Raising a 2-RDM bound without knowing the answer: 6 electrons in 6 orbitals of the molecule C=C1BO1 with its C2–O bond stretched to 1.60 Å

The molecule C₂H₃BO (SMILES C=C1BO1, with its heavy atoms numbered from the left), with its C2–O bond stretched from 1.43 to 1.60 Å. Bond lengths in Å: C1–C2 1.30; B–O 1.32. We keep 6 electrons in 6 localized RHF/6-31G* orbitals, and freeze the other 22. Filled in the mean field: 1 = σ(C1–C2), 2 = sp(B) + sp(O), 3 = π(C1–C2). Empty: 4 = π*(C1–C2), 5 = σ*(C2–O), 6 = σ*(C1–C2).

H = Σ h_pq E_pq + ½ Σ (pq|rs)(E_pq E_rs − δ_qr E_ps), where E_pq = a_p†a_q + b_p†b_q, and a and b annihilate up and down electrons. Our bounds are for this finite model, defined by these rounded integrals, with h_pq = h_qp, (pq|rs) = (qp|rs) = (rs|pq) and all others zero. Repulsion integrals under 5 were replaced by their mean field. All energies are in millihartree.
h11 = −3226, h22 = −2478, h33 = −2358, h44 = −2101, h55 = −2184, h66 = −1828, h12 = 46, h15 = −25, h16 = 92, h25 = 148, h26 = −21, h34 = 136, h56 = 56
(11|11) = 771, (11|22) = 261, (11|33) = 529, (11|44) = 523, (11|55) = 481, (11|66) = 698, (22|22) = 746, (22|33) = 247, (22|44) = 269, (22|55) = 463, (22|66) = 259, (33|33) = 463, (33|44) = 469, (33|55) = 400, (33|66) = 513, (44|44) = 501, (44|55) = 432, (44|66) = 533, (55|55) = 619, (55|66) = 476, (66|66) = 690
(13|13) = 73, (14|14) = 27, (15|15) = 34, (16|16) = 142, (25|25) = 59, (34|34) = 135, (35|35) = 14, (36|36) = 30, (45|45) = 20, (46|46) = 44, (56|56) = 32
(11|12) = 6, (11|15) = −17, (11|16) = −15, (11|25) = −69, (11|26) = 15, (11|34) = −16, (22|12) = −6, (22|15) = 29, (22|16) = −34, (22|25) = 78, (22|26) = −22, (22|34) = −54, (22|56) = −13, (33|15) = −5, (33|16) = −5, (33|25) = −50, (33|26) = 10, (33|34) = −6, (44|16) = −9, (44|25) = −51, (44|26) = 9, (44|34) = −11, (55|12) = −12, (55|15) = 26, (55|16) = −98, (55|25) = −34, (55|34) = −109, (66|12) = 5, (66|15) = −14, (66|25) = −68, (66|26) = 14, (66|56) = 5
(12|15) = −11, (12|16) = 6, (12|34) = 6, (12|56) = 9, (13|14) = −8, (13|24) = 5, (13|35) = 7, (13|45) = −12, (13|46) = 51, (14|35) = −6, (14|36) = 28, (14|45) = 7, (14|46) = −5, (15|26) = 6, (15|34) = −8, (15|56) = −28, (16|25) = 20, (16|26) = 5, (16|34) = 105, (16|56) = −11, (23|45) = 5, (24|35) = 5, (24|45) = −6, (25|26) = −8, (25|34) = 19, (26|56) = −8, (34|56) = −9, (35|36) = −5, (35|45) = −15, (35|46) = 5, (45|46) = −8

We want a good lower bound on the energy E of the lowest singlet, and will compare with a trial state only at the end. The variational 2-RDM (two-electron reduced density matrix) lower bound, or bootstrap, is a semidefinite program. Its unknowns are the one- and two-body moments (expectation values), and it minimizes ⟨H⟩ under conditions that the true state meets. The moments that it finds, the minimizer, need not be those of any state. They can be taken real, and averaged over spin rotations and the changes of orbitals' signs that leave H unchanged. We start with the sum rules ⟨N⟩ = 6, ⟨E_pq N⟩ = 6⟨E_pq⟩ and ⟨S²⟩ = 0, and with ⟨O†O⟩ ≥ 0 for every O that removes two electrons (the P condition), adds two (Q) or moves one (G). At each step we try further conditions, going on to larger ones, up to a limit, if none gains much. We shortlist them by their results, and from that list keep the cheapest that gains at least two thirds as much as the best.

For orbital 1, say, α1 = a1†a1, β1 = b1†b1, α1′ = 1 − α1, n1 = E11, m1 = 2 − n1, S1 is its spin, and z1 and s1 project on zero and single occupation. Numbers are computed in floating point unless they are called proved. Proved bounds are rounded outwards. Unproved energies and gains can be off by 1 in their last digit, as we round them so that they add up. Working uses the printed numbers, an expectation value given without working uses the unrounded moments, and a 0 may be a small number rounded.

Step 1. P, Q and G give −10194.464. We show a few of the moments, rounded, in units of 10⁻⁴.
moment | meaning | minimizer
m3 | holes in π(C1–C2) | 666
n4 | electrons in π*(C1–C2) | 663
m1 | holes in σ(C1–C2) | 138
m3n4 | holes in π(C1–C2) times electrons in π*(C1–C2) | 1244
m1n6 | holes in σ(C1–C2) times electrons in σ*(C1–C2) | 199
m3n6 | holes in π(C1–C2) times electrons in σ*(C1–C2) | 115
S4·S6 | spin correlation of π*(C1–C2) and σ*(C1–C2) | −45
S1·S3 | spin correlation of σ(C1–C2) and π(C1–C2) | −44
S1·S6 | spin correlation of σ(C1–C2) and σ*(C1–C2) | −38
E43² | a pair from π(C1–C2) to π*(C1–C2) | −3296
E61E43 | electrons from σ(C1–C2) to σ*(C1–C2) and from π(C1–C2) to π*(C1–C2) | −1524
E61² | a pair from σ(C1–C2) to σ*(C1–C2) | −1028

Erdahl's T1 condition is ⟨O†O + OO†⟩ ≥ 0 for any sum O of products of three annihilators. The three-body terms cancel. T2 is like T1, but for products of a creator followed by two annihilators. The negative eigenvalues of the whole T1 matrix, over spin orbitals, add up to −448 in those units, with most weight on products of the orbitals 245 (12%), 136 (12%), 125 (6%) and 146 (6%). Those of T2 add up to −2183, led by 4†16 (4%), 3†25 (3%), 1†25 (3%) and 1†14 (3%).

To find the numbered tests, we scan thousands of simple inequalities at the minimizer, and pick a few that it breaks, favouring short ones with a large estimated gain.

(1) W = S4·S5 − S1·S5 vanishes unless σ*(C2–O) has an unpaired electron. If only orbital 4 has one too, W ≥ −¾, and if only 1 has, W ≥ −¼. If both have, W is 0 in the quartet and ±½√3 in the doublets. So, rounding down, W ≥ −⅞ s5.
⟨⅞ s5 + S4·S5 − S1·S5⟩ = ⅞(7) + (−10) − 4 ≈ −7.9, which is impossible.

(2) The spin of π*(C1–C2) can couple to σ(C1–C2) only while that holds one electron, and S1·S4 is −¾ in a singlet and ¼ in a triplet. So S1·S4 ≤ ¼ s1.
⟨¼ s1 − S1·S4⟩ = ¼(68) − 24 = −7, which is impossible.

Braces limit O to some orbitals. Three sets in braces give the orbitals for each of O's three factors. Doublet or quartet limits O to that spin. We can ask that a few orbitals have a positive reduced density matrix, with only the electron numbers and spins that the other orbitals can complete. Its higher moments are new unknowns, shared with any other condition on those orbitals. A triangle inequality says that the probabilities of an occupation pattern on three spin orbitals and of its opposite have a nonnegative sum.
A condition's cost is its number of Lagrange multipliers: one for an equation or inequality, and r(r + 1)/2 for each spin block with r rows, which makes 2034 for P, Q and G. Its least eigenvalue is that of its matrix at the current minimizer, in the moments' units, with a row for each distinct product of operators. Its gain is the rise in the bound when we add it and solve again. A density matrix has a row for each allowed state. Higher moments are chosen to make the least eigenvalue as large as possible, even where kept conditions share them.
To search for good orbitals for a type of condition, we estimate the gains of many choices, solve with up to three of the most promising, and list the best. Other candidates may just take the orbitals of a numbered test. In all we solve with 13 conditions, and list 9.
condition | cost | least eigenvalue | gain
(2) alone | 1 | – | 0.056
(1) alone | 1 | – | 0.085
(2) for every choice of orbitals | 30 | – | 0.136
quartet T2 on {1,4,6} | 45 | −6.9 | 0.237
density matrix of {1,4,5} | 105 | −1.1 | 0.188
T1 on {5,6}{1,2,5}{1,2,6} | 181 | −11 | 0.393
density matrices of {1,2,5} and {1,5,6} | 210 | −0.83 | 0.709
quartet T1 | 210 | −4.7 | 0.292
all triangle inequalities | 440 | −6.6 | 0.110
We keep the density matrices of {1,2,5} and {1,5,6}, and the bound rises to −10193.755.

Step 2. The unit is now 10⁻⁵. From here on we mostly pick moments that have changed a lot, or that a test below depends on.
moment | meaning | last minimizer | minimizer
m1 | holes in σ(C1–C2) | 1383 | 1371
n6 | electrons in σ*(C1–C2) | 1337 | 1316
m1m3 | holes in σ(C1–C2) times holes in π(C1–C2) | 1083 | 979
S2·S3 | spin correlation of orbital 2 and π(C1–C2) | −165 | −47
E53² | a pair from π(C1–C2) to σ*(C2–O) | −828 | −2669

The negative eigenvalues of T1 add up to −2770, led by 136 (15%), 245 (13%), 346 (11%) and 125 (8%). Those of T2 add up to −13530, led by 3†34 (5%), 4†34 (4%), 3†25 (3%) and 4†36 (3%).

(3) The spin of σ(C1–C2) can't pair fully with π(C1–C2) and σ*(C1–C2) at once. They have spin j ≤ 1, and its product with a spin ½ is at least −(j + 1)/2. So S1·(S3 + S6) ≥ −s1.
⟨s1 + S1·S3 + S1·S6⟩ = 681 + (−353) + (−384) = −56, which is impossible.

(4) The spin of π(C1–C2) can couple to σ*(C1–C2) only while that holds one electron. So S3·S6 ≤ ¼ s6.
⟨¼ s6 − S3·S6⟩ = ¼(670) − 234 = −66.5, which is impossible.

(5) X = α1′ + α3′ − α6 takes integer values, so X(X − 1) ≥ 0.
⟨½X(X − 1)⟩ = ⟨α6 + α1′α3′ − α1′α6 − α3′α6⟩ = 658 + 127 − 605 − 200 = −20, which is impossible.

We solve with 14 conditions, and list 10.
condition | cost | least eigenvalue | gain
(4) alone | 1 | – | 0.073
(5) for every choice of orbitals | 20 | – | 0.020
(4) for every choice of orbitals | 30 | – | 0.098
density matrix of {1,3,6} | 105 | −10 | 0.274
T1 on {1,3}{4,6}{5,6} | 126 | −91 | 0.218
T1 on {5,6}{1,2,5}{1,2,6} | 181 | −54 | 0.088
quartet T1 | 210 | −34 | 0.153
quartet T2 on {1,3,4,6} | 300 | −111 | 0.426
density matrices of {1,3,6}, {1,4,6} and {2,5,6} | 315 | −10 | 0.422
all triangle inequalities | 440 | −19 | 0.020
We keep quartet T2 on {1,3,4,6}, and the bound rises to −10193.329.

Step 3.
moment | meaning | last minimizer | minimizer
n4 | electrons in π*(C1–C2) | 6562 | 6363
z3 | π(C1–C2) empty | 2986 | 2813
S1·S6 | spin correlation of σ(C1–C2) and σ*(C1–C2) | −384 | −400
S3·S4 | spin correlation of π(C1–C2) and π*(C1–C2) | −327 | −391
E41² | a pair from σ(C1–C2) to π*(C1–C2) | −2011 | −2759

The negative eigenvalues of T1 add up to −1933, led by 125 (10%), 235 (9%), 245 (8%) and 346 (8%). Those of T2 add up to −9032, led by 4†35 (4%), 4†34 (4%), 3†34 (3%) and 3†24 (3%).

(6) This tests the amplitude for moving two electrons from π(C1–C2) and π*(C1–C2) to σ(C1–C2) and σ*(C2–O) with the T2 operators u = b6†a1a6, v = b4†a1a4, w = b5†a3a4 and x = b5†a2a6, writing (u,v) for ⟨u†v + vu†⟩.
(u,u) = ⟨α1α6β6′ + α1′α6′β6⟩ = ⟨α6 − α1′α6 + α1′β6 − α6β6⟩ = 652 − 583 + 317 − 274 = 112
(v,v) = ⟨α1α4β4′ + α1′α4′β4⟩ = ⟨α4 − α1′α4 + α1′β4 − α4β4⟩ = 3181 − 166 + 294 − 2795 = 514
(w,w) = ⟨α3α4β5′ + α3′α4′β5⟩ = ⟨α4 − α3′α4 + α3′β5 − α4β5⟩ = 3181 − 3090 + 129 − 121 = 99
(x,x) = ⟨α2β5′α6 + α2′β5α6′⟩ = ⟨α6 + α2′β5 − α2′α6 − β5α6⟩ = 652 + 155 − 18 − 56 = 733
(u,v) = ⟨−a4†b6†b4a6⟩ = −233
(u,w) = 0
(u,x) = ⟨−a2†b6†b5a1⟩ = 96
(v,w) = ⟨−a1†b5†b4a3⟩ = −85
(v,x) = 0
(w,x) = ⟨a2†a6†a4a3⟩ = 20
For O = 8u + 4v + 3w − x, (O,O) = 64(112) + 16(514) + 9(99) + 733 + 64(−233) + 48(0) − 16(96) + 24(−85) − 8(0) − 6(20) = −1592, which is impossible.

T2′ extends T2 by letting each of its two squares add its own single annihilators, on any of the same orbitals, to O.
We solve with 19 conditions, and list 11.
condition | cost | least eigenvalue | gain
(6) with any coefficients | 10 | −19 | 0.120
density matrices of {2,3,6} and {2,5,6} | 210 | −3.7 | 0.232
quartet T1 | 210 | −30 | 0.092
quartet T2 on {1,2,5,6} | 300 | −35 | 0.084
density matrices of {1,3,6}, {1,4,6} and {2,5,6} | 315 | −3.7 | 0.214
T2 on {4,5,6}†{4,6}{1,2,3} | 837 | −19 | 0.139
T1 on {2,5}{2,3,4}{1,2,3,5,6} | 846 | −64 | 0.231
density matrix of {1,2,5,6} | 860 | −2.0 | 0.522
T1 on {1,3,4,5,6} | 875 | −35 | 0.466
density matrices of {1,2,5,6} and {2,3,4,5} | 1720 | −2.3 | 0.610
T2′ on {2,5}†{1,3,5,6}{1,3,4,5,6} | 2040 | −57 | 0.149
We keep the density matrix of {1,2,5,6}, and the bound rises to −10192.807.

Step 4. The unit is now 10⁻⁴.
moment | meaning | last minimizer | minimizer
m1m2 | holes in σ(C1–C2) times holes in orbital 2 | 15 | 3
m3n4 | holes in π(C1–C2) times electrons in π*(C1–C2) | 1184 | 1200
m3n6 | holes in π(C1–C2) times electrons in σ*(C1–C2) | 93 | 86
n5n6 | electrons in σ*(C2–O) times electrons in σ*(C1–C2) | 20 | 6
E43² | a pair from π(C1–C2) to π*(C1–C2) | −3261 | −3285

The negative eigenvalues of T2 add up to −467, led by 4†34 (7%), 3†34 (5%), 4†35 (4%) and 1†34 (4%).

(7) This tests the amplitude for moving two electrons from π(C1–C2) and π*(C1–C2) to σ(C1–C2) and σ*(C1–C2) with the T2 operators u = a6†a3a4, v = b6†b3a4, w = b3†b1a3 and x = b6†b1a6.
(u,u) = ⟨α3α4α6′ + α3′α4′α6⟩ = ⟨α4 − α3′α4 + α3′α6 − α4α6⟩ = 319 − 313 + 15 − 9 = 12
(v,v) = ⟨β3α4β6′ + β3′α4′β6⟩ = ⟨α4 − β3′α4 + β3′β6 − α4β6⟩ = 319 − 287 + 15 − 30 = 17
(w,w) = ⟨β1α3β3′ + β1′α3′β3⟩ = ⟨β3′ + β1′α3′ − β1′β3′ − α3′β3′⟩ = 322 + 33 − 11 − 284 = 60
(x,x) = ⟨β1α6β6′ + β1′α6′β6⟩ = ⟨α6 − β1′α6 + β1′β6 − α6β6⟩ = 64 − 31 + 58 − 28 = 63
(u,v) = ⟨a3†b6†b3a6⟩ = −12
(u,w) = ⟨−a6†b1†b3a4⟩ = 13
(u,x) = 0
(v,w) = 0
(v,x) = ⟨a6†b1†b3a4⟩ = −13
(w,x) = ⟨−a3†b6†b3a6⟩ = 12
For O = 8u + 7v − 2w + 2x, (O,O) = 64(12) + 49(17) + 4(60) + 4(63) + 112(−12) − 32(13) + 32(0) − 28(0) + 28(−13) − 8(12) = −127, which is impossible.

Three-positivity is ⟨O†O⟩ ≥ 0 for every O with terms of degree one and three, with the three-body moments as new unknowns.
We solve with 10 conditions, and list 6.
condition | cost | least eigenvalue | gain
(7) with any coefficients | 10 | −1.2 | 0.053
three-positivity on {3,4,6} | 1094 | −0.54 | 0.037
quartet T2 on {1,3,4,5,6} | 1275 | −3.4 | 0.212
density matrices of {1,3,4,5} and {1,3,4,6} | 1720 | −0.16 | 0.478
density matrices of {1,2,5,6} and {2,3,4,5} | 1720 | −0.17 | 0.088
T2 on {1,3,4,6} | 2380 | −2.4 | 0.118
The last addition has cut the gain of the density matrices of {1,2,5,6} and {2,3,4,5} from 0.610 to 0.088. We keep the density matrices of {1,3,4,5} and {1,3,4,6}, and the bound rises to −10192.329.

Step 5.
moment | meaning | last minimizer | minimizer
m2m3 | holes in orbital 2 times holes in π(C1–C2) | 26 | 12
m3n5 | holes in π(C1–C2) times electrons in σ*(C2–O) | 39 | 18
n4n5 | electrons in π*(C1–C2) times electrons in σ*(C2–O) | 34 | 14
E63² | a pair from π(C1–C2) to σ*(C1–C2) | −255 | −275
E61E34 | electrons from σ(C1–C2) to σ*(C1–C2) and from π*(C1–C2) to π(C1–C2) | 329 | 324

The negative eigenvalues of T1 add up to −22, led by 245 (16%), 344 (10%), 334 (9%) and 136 (9%). Those of T2 add up to −140, led by 4†34 (9%), 3†34 (7%), 3†25 (4%) and 5†45 (4%).

We solve with 15 conditions, and list 9.
condition | cost | least eigenvalue | gain
quartet T1 | 210 | −0.15 | 0.000
density matrices of {1,2,3}, {1,2,4}, {2,3,4} and {2,3,5} | 420 | 0.02 | 0.004
all triangle inequalities | 440 | 0.45 | 0.000
density matrix of {2,3,4,5} | 860 | −0.04 | 0.035
three-positivity on {1,2,3} | 1094 | 0.20 | 0.000
all of T1 | 2695 | −2.1 | 0.091
T2′ on {2,3,4,5} | 2928 | −0.82 | 0.002
T2 on {1,2,4,5,6}†{2,3,4}{1,3,4,5} | 6085 | −2.5 | 0.019
T2′ on {1,2,4,5,6}†{3,4,5}{1,2,3,4,5,6} | 12708 | −5.6 | 0.136
We keep all of T1, and the bound rises to −10192.238.

We stop here, as the conditions' gains have become small next to their total so far.

How much is still missing? The bound has risen by 2.226, while the sum of T2's negative eigenvalues, in units of 10⁻⁴, has gone from −2183 to −56. But that sum can't see what T2 itself misses, so a small one doesn't mean a small gap. To know, we need an upper bound.
A configuration lists the number of electrons in each orbital. The upper bound comes from a trial state, here the lowest singlet eigenvector, at −10191.940. Its main configurations, with their weights rounded down, are 222000 96.0%, 220200 2.7%, 121101 0.70%, 022002 0.22%, 202020 0.10%, 211110 0.04%. So the gap was 2.524 and is now 0.298, with 88% of it closed.

These five additions cost 5785. Leaving out each addition in turn would lose 0.000, 0.000, 0.135, 0.197 and 0.091. So quartet T2 on {1,3,4,6}, for one, could now be dropped. For comparison, P, Q and G would leave 0.643 with all of T1 at a cost of 2695, or 0.043 with all of T2′ at a cost of 30201.

For the conditions that we kept, the Lagrange multipliers write H as a constant plus terms with nonnegative expectation values (a sum-of-squares certificate, too long to print). Rounding them and the trial state, checking in exact arithmetic and rounding the result outwards proves −10192.239 ≤ E ≤ −10191.940.
Evaluating the certificate in the trial state shows where the remaining gap is, rounded so as to add up: 0.008 in P, 0.016 in Q, 0.147 in G, 0.002 in the density matrices of {1,2,5} and {1,5,6}, 0.023 in the density matrix of {1,2,5,6}, 0.071 in the density matrices of {1,3,4,5} and {1,3,4,6} and 0.031 in all of T1. The other condition has under 0.001.